Weighted cluster bounds for the ionic t–V model on a two-dimensional net with triangles, 10-rings and five sites per cell at n = 2/5

Spinless fermions move on an infinite two-dimensional lattice with sites A, B, C, D and E in each cell. Each cell's bonds, with the far end's cell offset in brackets, are of three types:
  α: A–C, B–E, C–E, A–B(0,1)
  β: A–D, D–E(1,0)
  γ: B–C, C–B(0,1)
Coordination numbers are 3 for A and E, 4 for B and C, and 2 for D.

  H = Σ_bonds [−t T_ij + V n_i n_j] + Σ_sites ε n_i,

with T_ij = c†_i c_j + h.c. and n_i = c†_i c_i. Here t = 1 and V = 1.5; ε = 2 on A and E; ε = −2 on B, C and D. There are n = 2/5 fermions per site, or 2 per cell, and e is the ground-state energy per site. How well do clusters of 2 to 14 sites bound e from below?

Bounds are rounded outwards (lower ones down, upper ones up), and levels are rounded down unless marked “about”. Unless stated otherwise, gaps and percentages come from the printed numbers.

Single bonds. Sharing each site's terms equally among its bonds writes H − μ Σ n_i, with μ = −3.2, as a sum of two-site operators h.
  α, 4 per cell (1 = A, 2 = C): h = −T_12 + 1.5 n_1 n_2 + (26/15) n_1 + 0.3 n_2. With N = 0 to 2 fermions the lowest levels are 0, −0.2137 and 53/15.
  β, 2 per cell (1 = A, 2 = D): h = −T_12 + 1.5 n_1 n_2 + (26/15) n_1 + 0.6 n_2. The levels are 0, 7/6 − (1/30)√1189 ≥ 0.0172 and 23/6.
  γ, 2 per cell (1 = B, 2 = C): h = −T_12 + 1.5 n_1 n_2 + 0.3(n_1 + n_2). The levels are 0, −0.7 and 2.1.
A cell has ⟨Σ n_i⟩ = 2, so e ≥ [4 × (−0.2137) + 2 × (0) + 2 × (−0.7) − 3.2 × 2]/5 ≥ −1.7310.

Upper bounds come from trial states. Uncorrelated sites, filled at random so as to minimize just the on-site terms, have energy −8/15. A Hartree–Fock state (densities that differ by up to 0.25 on equivalent sites) gives e ≤ −1.1316. Separate strips holding 15/16 of the bonds, in matrix-product states of bond dimension 50, give e ≤ −1.1221. A gap is the distance from a lower bound to −1.1316, relative to the energy −8/15 + 1.1316 ≈ 0.5983 gained over the uncorrelated sites.

Anderson's clusters. Averaging a ground state over the lattice's symmetries keeps its energy and gives equivalent terms equal means. The equivalent sites are A ~ E and B ~ C. So if a cluster operator h has the same total coefficient, for each type of term, as one cell of H − μ Σ n_i, then 5e − 2μ = ⟨h⟩, which is at least the lowest level λ of h over all sectors of particle number. Each bound has its own best μ, and a cluster's means refer to a mixture of the lowest states of h with the right density. Several clusters (I, II, …) may share h, and then their λ add. In equal sharing, each of them counts once for every symmetric copy that it has per cell. The table gives the lower bound on e when each total is shared equally, and when the shares are optimized. Sites are named by position, so B10 is site B of cell (1,0).
row | sites | shape | bonds | largest sector | equal weights | optimized | gap | seconds
(a) | A00 C00 B01; A00 C00 D00 | triangle; path | 2α 1γ; 1α 1β | 3 | −1.4919 | −1.4314 | 50% | <0.1
(b) | A00 C00 B01; A00 D00 E10 | triangle; path | 2α 1γ; 2β | 3 | −1.5062 | −1.4834 | 59% | <0.1
(c) | A00 C00 D00 B01 | triangle, one dangling site | 2α 1β 1γ | 6 | −1.3814 | −1.3814 | 42% | <0.1
(d) | A00 C00 D00 E00 B01 | triangle, two dangling sites | 3α 1β 1γ | 10 | −1.4156 | −1.3710 | 40% | <0.1
(e) | A00 C00 D00 B01 E10 | triangle, two dangling sites | 2α 2β 1γ | 10 | −1.4592 | −1.3814 | 42% | <0.1
(f) | A00 B00 C00 D00 E00 B01 | two triangles, one dangling site | 4α 1β 2γ | 20 | −1.2657 | −1.2003 | 11% | 0.1
(g) | A00 B00 C00 D00 E00 B01 E01 | two triangles, two dangling sites | 5α 1β 2γ | 35 | −1.3010 | −1.2003 | 11% | 0.2
(h) | D01 A10 C10 D10 B11 C11 E11 | two triangles, two dangling sites | 4α 2β 2γ | 35 | −1.2078 | −1.1997 | 11% | 0.1
(i) | A00 B00 C00 D00 E00 B01 C01 E01 | three triangles, one dangling site | 6α 1β 3γ | 70 | −1.3395 | −1.1931 | 10% | 0.3
(j) | A01 D01 A10 C10 D10 B11 C11 E11 | two triangles, three dangling sites | 4α 3β 2γ | 70 | −1.2351 | −1.1926 | 10% | 0.3
(k) | A00 C00 D00 A01 B01 C01 D01 E01 B02 | three triangles, two dangling sites | 6α 2β 3γ | 126 | −1.2470 | −1.1904 | 9.8% | 0.3
(l) | A00 B00 C00 D00 E00 A01 B01 C01 E01 B02 | four triangles, one dangling site | 8α 1β 4γ | 252 | −1.3216 | −1.1760 | 7.4% | 1
(m) | D00 D01 A10 B10 C10 D10 E10 B11 C11 E11 | three triangles, three dangling sites | 6α 3β 3γ | 252 | −1.2227 | −1.1887 | 9.5% | 0.5
(n) | A00 C00 A01 B01 C01 D01 E01 A02 B02 C02 E02 B03 | five triangles, one dangling site | 10α 1β 5γ | 924 | −1.3237 | −1.1723 | 6.8% | 2
(o) | D01 D02 A10 C10 A11 B11 C11 D11 E11 B12 C12 E12 | four triangles, three dangling sites | 8α 3β 4γ | 924 | −1.2145 | −1.1712 | 6.6% | 1
(p) | A00 B00 C00 E00 A01 B01 C01 D01 E01 A02 B02 C02 E02 B03 | six triangles, one dangling site | 12α 1β 6γ | 3432 | −1.3441 | −1.1691 | 6.3% | 15
(q) | A01 D01 D02 A10 C10 D10 A11 B11 C11 D11 E11 B12 C12 E12 | four triangles, five dangling sites | 8α 5β 4γ | 3432 | −1.2025 | −1.1643 | 5.5% | 14
With equal weights (d), (e), (g), (i), (j), (k), (l), (m), (n), (o) and (p) each lose to some smaller cluster. Optimized, (f) with 6 sites beats every equal-weight row. At equal size, optimized (j) beats (i), (o) beats (n) and (q) beats (p) despite having fewer bonds.

Number the sites as listed, from 1. Row (a) has bonds α 12 13, γ 23 in I and α 12, β 13 in II. Its optimized weights, at μ = −0.4, round to
  h on I = −0.06(T_12 + T_13)/2 − 2 T_23 + 7.88(n_1 n_2 + n_1 n_3)/2 + 3 n_2 n_3 − 3.95 n_1 − 4.2(n_2 + n_3)/2.
  h on II = −3.94 T_12 − 2 T_13 − 1.88 n_1 n_2 + 3 n_1 n_3 + 8.75 n_1 + n_2 − 1.6 n_3.
With 0, 1, 2, … fermions the lowest levels are about 0.00, −4.111, −4.110, 2.73 on I; 0.00, −2.244, −2.248, 9.27 on II. The proved minima give e ≥ [−4.1112 − 2.2476 − 0.4 × 2]/5 ≥ −1.4318. A separate certificate, not shown, has less rounded coefficients, and its own minima over all particle numbers give −1.4314.

Row (d) has bonds α 12 15 24, β 13, γ 25. Its optimized weights, at μ = −1.78, round to
  h = −2 T_12 − 1.45 T_15 − 0.55 T_24 − 2 T_13 − 2 T_25 + 3 n_1 n_2 + 2.93 n_1 n_5 + 0.07 n_2 n_4 + 3 n_1 n_3 + 3 n_2 n_5 + 7.58 n_1 − 0.02 n_4 − 0.08 n_2 − 0.36 n_5 − 0.22 n_3.
The levels are about 0.00, −2.93, −3.295, −3.247, 1.65, 18.90. The proved minimum gives e ≥ [−3.2950 − 1.78 × 2]/5 = −1.3710.

Row (f) has bonds α 13 16 25 35, β 14, γ 23 36. Its optimized weights, at μ = −0.85, round to
  h = −2.12 T_13 − 1.4 T_16 + 0.03 T_25 − 0.51 T_35 − 2 T_14 − 1.17 T_23 − 0.83 T_36 + 2.73 n_1 n_3 + 2.42 n_1 n_6 + 0.22 n_2 n_5 + 0.63 n_3 n_5 + 3 n_1 n_4 + 1.2 n_2 n_3 + 1.8 n_3 n_6 + 6.07 n_1 − 0.37 n_5 − 0.53 n_2 − 0.93 n_3 − 0.84 n_6 − 1.15 n_4.
The levels are about 0.00, −3.04, −4.299, −4.305, −4.312, −0.87, 14.25. The proved minimum gives e ≥ [−4.3125 − 0.85 × 2]/5 = −1.2025. A separate certificate with less rounded coefficients gives −1.2003.

Row (k) has bonds α 12 15 46 49 58 68, β 13 47, γ 25 56 69. In its certificate, at μ = −1.38, h is the sum over rows of the coefficient times the average of the operators.
operators | equal share | mean at equal shares (uncertified) | optimized coefficient, rounded
T_ij on α bonds, total −4:
  T_12, T_49 | 1/3 | 0.25 | −1.36
  T_15, T_46 | 1/3 | 0.20 | −2.3
  T_58, T_68 | 1/3 | 0.20 | −0.34
T_ij on γ bonds, total −2:
  T_25, T_69 | 2/3 | 0.84 | −0.73
  T_56 | 1/3 | 0.35 | −1.27
n_i n_j on α bonds, total 6:
  n_1 n_2, n_4 n_9 | 1/3 | 0.03 | 2.45
  n_1 n_5, n_4 n_6 | 1/3 | 0.02 | 2.85
  n_5 n_8, n_6 n_8 | 1/3 | 0.003 | 0.7
n_i n_j on γ bonds, total 3:
  n_2 n_5, n_6 n_9 | 2/3 | 0.03 | 2.15
  n_5 n_6 | 1/3 | 0.10 | 0.85
n_i on A and E, total 6.76:
  n_1, n_4 | 2/3 | 0.09 | 7.1
  n_8 | 1/3 | 0.03 | −0.34
n_i on B and C, total −1.24:
  n_2, n_9 | 1/2 | 0.53 | −0.45
  n_5, n_6 | 1/2 | 0.41 | −0.79
The terms that leave no choice add −2(T_13 + T_47)/2 + 3(n_1 n_3 + n_4 n_7)/2 − 0.62(n_3 + n_7)/2.
The levels are about 0.00, −2.11, −2.77, −3.194, −3.195, −3.193, −2.44, 0.53, 8.65, 16.90. The proved minimum gives e ≥ [−3.1948 − 1.38 × 2]/5 ≥ −1.1910. A separate certificate with less rounded coefficients gives −1.1904. Equal weights let ⟨T_25⟩ exceed ⟨T_56⟩ by 0.49, and the optimum brings both to about 0.64.

Reweighting (k) gains 0.0566, or 49% of its gap at equal weights. By the unrounded bounds of separate runs, reweighting only T_ij gives 50% of that gain, only n_i n_j gives 48% and only n_i gives 19%. Reweighting all but T_ij gives 72%, all but n_i n_j gives 99% and all but n_i gives 89%.

The gap 0.0588 of (k) splits among the terms of H by the difference of their uncertified means:
term | coefficient per site | mean in the bound | in the best trial state | part of the gap
T_ij on α bonds | −0.8 | 0.2329 | 0.2237 | 0.007
T_ij on β bonds | −0.4 | 0.3589 | 0.3167 | 0.017
T_ij on γ bonds | −0.4 | 0.6370 | 0.5814 | 0.022
n_i n_j on α bonds | 1.2 | 0.0155 | 0.0155 | 0.000
n_i n_j on β bonds | 0.6 | 0.0307 | 0.0317 | 0.001
n_i n_j on γ bonds | 0.6 | 0.0809 | 0.1205 | 0.024
n_i on A and E | 0.8 | 0.0680 | 0.0604 | −0.006
n_i on B and C | −0.8 | 0.4603 | 0.4695 | −0.007
n_i on D | −0.4 | 0.9434 | 0.9402 | 0.001

Result: −1.1643 ≤ e ≤ −1.1316, a gap of 5.5%. The lower bound comes from row (q), by a separate certificate that is not shown.